The third ⁴S level of Fe²³⁺, by projecting the repulsion

Fe²³⁺ has three electrons around a clamped point nucleus of charge Z = 26. In the continuum, H = Σᵢ(pᵢ²/2 − 26/rᵢ) + Σᵢ<ⱼ 1/rᵢⱼ hartree. The sector ⁴S has spin 3/2, L = 0 and even parity, with multiplets at E₁ ≤ E₂ ≤ …. Enclose E₃.

Bounds and ranges are rounded outwards (lower ends down, upper ends up), with the blocks' levels rounded down. The shares kept and each step's gap come from the printed numbers.

Without repulsion the orbitals lie at −338/n², and ⁴S begins with 1s2s3s and 1s2p3p at −460.0556; 1s2s4s and 1s2p4p at −443.625. So E₃ ≥ −443.625. As Z → ∞ the third level becomes 97.4% 1s2s4s and 2.6% 1s2p4p. The hydrogenic Slater integrals of 1s2s4s, in units of Z, are F⁰ = 17/81, G⁰ = 16/729 for 1s2s; F⁰ = 22513/390625, G⁰ = 22848/9765625 for 1s4s; F⁰ = 4043/78732, G⁰ = 424/177147 for 2s4s.

For a projector P on pair functions, Cauchy–Schwarz gives 1/r₁₂ ≥ P(P r₁₂ P)⁻¹P (Bazley). With a single function this replaces ⟨1/r₁₂⟩ by 1/⟨r₁₂⟩. At Z = 26 the three pairs of 1s2s4s ⁴S are:
pair | number | ⟨1/r₁₂⟩ | ⟨r₁₂⟩ | share kept
1s2s ³S | 1 | F⁰ − G⁰ = 4.886 | 0.2408 | 85%
1s4s ³S | 1 | F⁰ − G⁰ = 1.438 | 0.9255 | 75%
2s4s ³S | 1 | F⁰ − G⁰ = 1.273 | 0.9537 | 82%
Summed over pairs, that keeps 6.28 of a repulsion of 7.60. With 1s2p4p mixed in, the first-order repulsion is 0.29087Z = 7.56.

Let P cover all pairs from 1s–4s, 2p–4p, so that an electron outside this set feels no repulsion. Lower all omitted orbitals of each l to the first of them, written for instance ≥5s (Fox). This comparison Hamiltonian splits into blocks. The inner block, with all three in the set, has 16 states, starting at −451.8583, −450.4949 and −437.0175. The others have infinitely degenerate levels. Here are the lowest few, one for each symmetry of the core, which is named by its largest component:
1s2s ³S + ≥5s: −418.1419 − 338/25 ≥ −431.6619
1s2p ³P° + ≥5p: −417.3710 − 338/25 ≥ −430.8910
1s + ≥3d, ≥3d: −338.0000 − 338/9 − 338/9 ≥ −413.1112
No such block undercuts −437.0175, so E₃ ≥ −437.0175.

Next we add hydrogenic shells or compact orbitals r^(l+j) exp(−20.8r), j = 0, 1, …, whose one-electron levels are also replaced by lower bounds. Compact (1,1) means one s and one p in all. At each step E₃ lies above the lesser of the two block columns, and below full CI in the same orbitals, all verified in interval arithmetic. Gaps are relative to 7.4460, the best CI energy's rise above −443.625, and times leave out the integrals and the other moves.
step | added | states | inner block's third level | lowest other block | CI | gap | seconds | other moves tried, and their gaps
1 | 1s–4s, 2p–4p | 16 | −437.0175 | ³S + ≥5s at −431.6619 | −436.0165 | 13% | 0.1 | –
2 | compact (1,1) | 40 | −436.5168 | ³S + ≥5s at −431.2737 | −436.0335 | 6.5% | 0.03 | 5s, 5p: 11%
3 | compact (2,2,1) | 90 | −436.3562 | ³S + ≥5s at −431.2151 | −436.0695 | 3.9% | 0.05 | 5s, 5p: 3.9%
4 | 5s, 5p | 155 | −436.2820 | ³S + ≥6s at −427.0831 | −436.1441 | 1.9% | 0.04 | compact (3,3,2,1): 2.4%; 3d: 3.8%
5 | compact (3,3,2,1) | 288 | −436.2319 | ³S + ≥6s at −427.0688 | −436.1587 | 0.98% | 0.1 | 6s, 6p: 1.4%; 3d: 1.8%
6 | compact (5,4,3,2) | 576 | −436.1999 | ³S + ≥6s at −427.0619 | −436.1735 | 0.35% | 0.1 | 6s, 6p: 0.72%; 3d: 0.96%
7 | compact (7,6,5,4,3) | 1637 | −436.1878 | ³S + ≥6s at −427.0559 | −436.1779 | 0.13% | 0.4 | 6s, 6p: 0.28%; 3d: 0.34%
8 | 6s | 1767 | −436.1872 | ³P° + ≥6p at −426.1051 | −436.1788 | 0.11% | 0.3 | –
9 | 7s | 1909 | −436.1870 | ³P° + ≥6p at −426.1051 | −436.1790 | 0.11% | 0.5 | –
Thus −436.1870 ≤ E₃ ≤ −436.1790, from step 9.

These diagnostics are uncertified, and use unrounded values. The last CI state's repulsion of 7.33 comes mainly from the pair symmetries below. The fourth column is the share that the projection misses in each step's own CI state. The last is how far the third inner level, whichever state that then is, falls if this symmetry's repulsion is dropped.
symmetry | pairs | repulsion | missed at steps 1–9 | fall
³S | 2.95 | 7.15 | 13%, 3.6%, 1.4%, 0.83%, 0.43%, 0.21%, 0.099%, 0.098%, 0.098% | 7.44
³P° | 0.05 | 0.178 | 14%, 3.7%, 1.4%, 1.2%, 0.64%, 0.39%, 0.19%, 0.19%, 0.19% | 6.06
In all 0.0073 is missed, 95% of it in ³S pairs, against a last gap of 0.0080. Traces aside, the CI state (in brackets, the inner block's) has 2.950 (2.951) s and 0.050 (0.049) p electrons, and in unscreened orbitals it includes 95.7% (95.7%) 1s2s4s, 2.5% (2.4%) 1s2p4p, 1.1% (1.1%) 1s2s5s and 0.38% (0.37%) 1s2s3s.

The ⁴S continuum starts at the lowest ³S level of Fe²⁴⁺, which a separate calculation puts in [−417.6616, −417.6614]. So E₃ is bound by 18.5174 to 18.5256 hartree (503.88 to 504.11 eV). Step 9's other eigenvalues put E₁ in [−451.0033, −450.9949] and E₂ in [−449.2793, −449.2581]. With the inner block's next level in place of its third, the lower bound on E₄ first clears −436.1790 at step 1, with −436.0706, and reaches −434.9541 at step 8, which proves E₄ − E₃ ≥ 1.2249.

Beyond first order, Δ = E₃ + (21/32)Z² − 0.29087Z lies in [−0.1247, −0.1166]. Projection and CI at other charges give:
Si¹¹⁺, Z = 14 (1s–8s, 2p–5p + 25 compact): E₃ in [−124.6740, −124.6700], Δ in [−0.1212, −0.1171]
Ar¹⁵⁺, Z = 18 (1s–8s, 2p–5p + 25 compact): E₃ in [−207.5116, −207.5063], Δ in [−0.1223, −0.1169]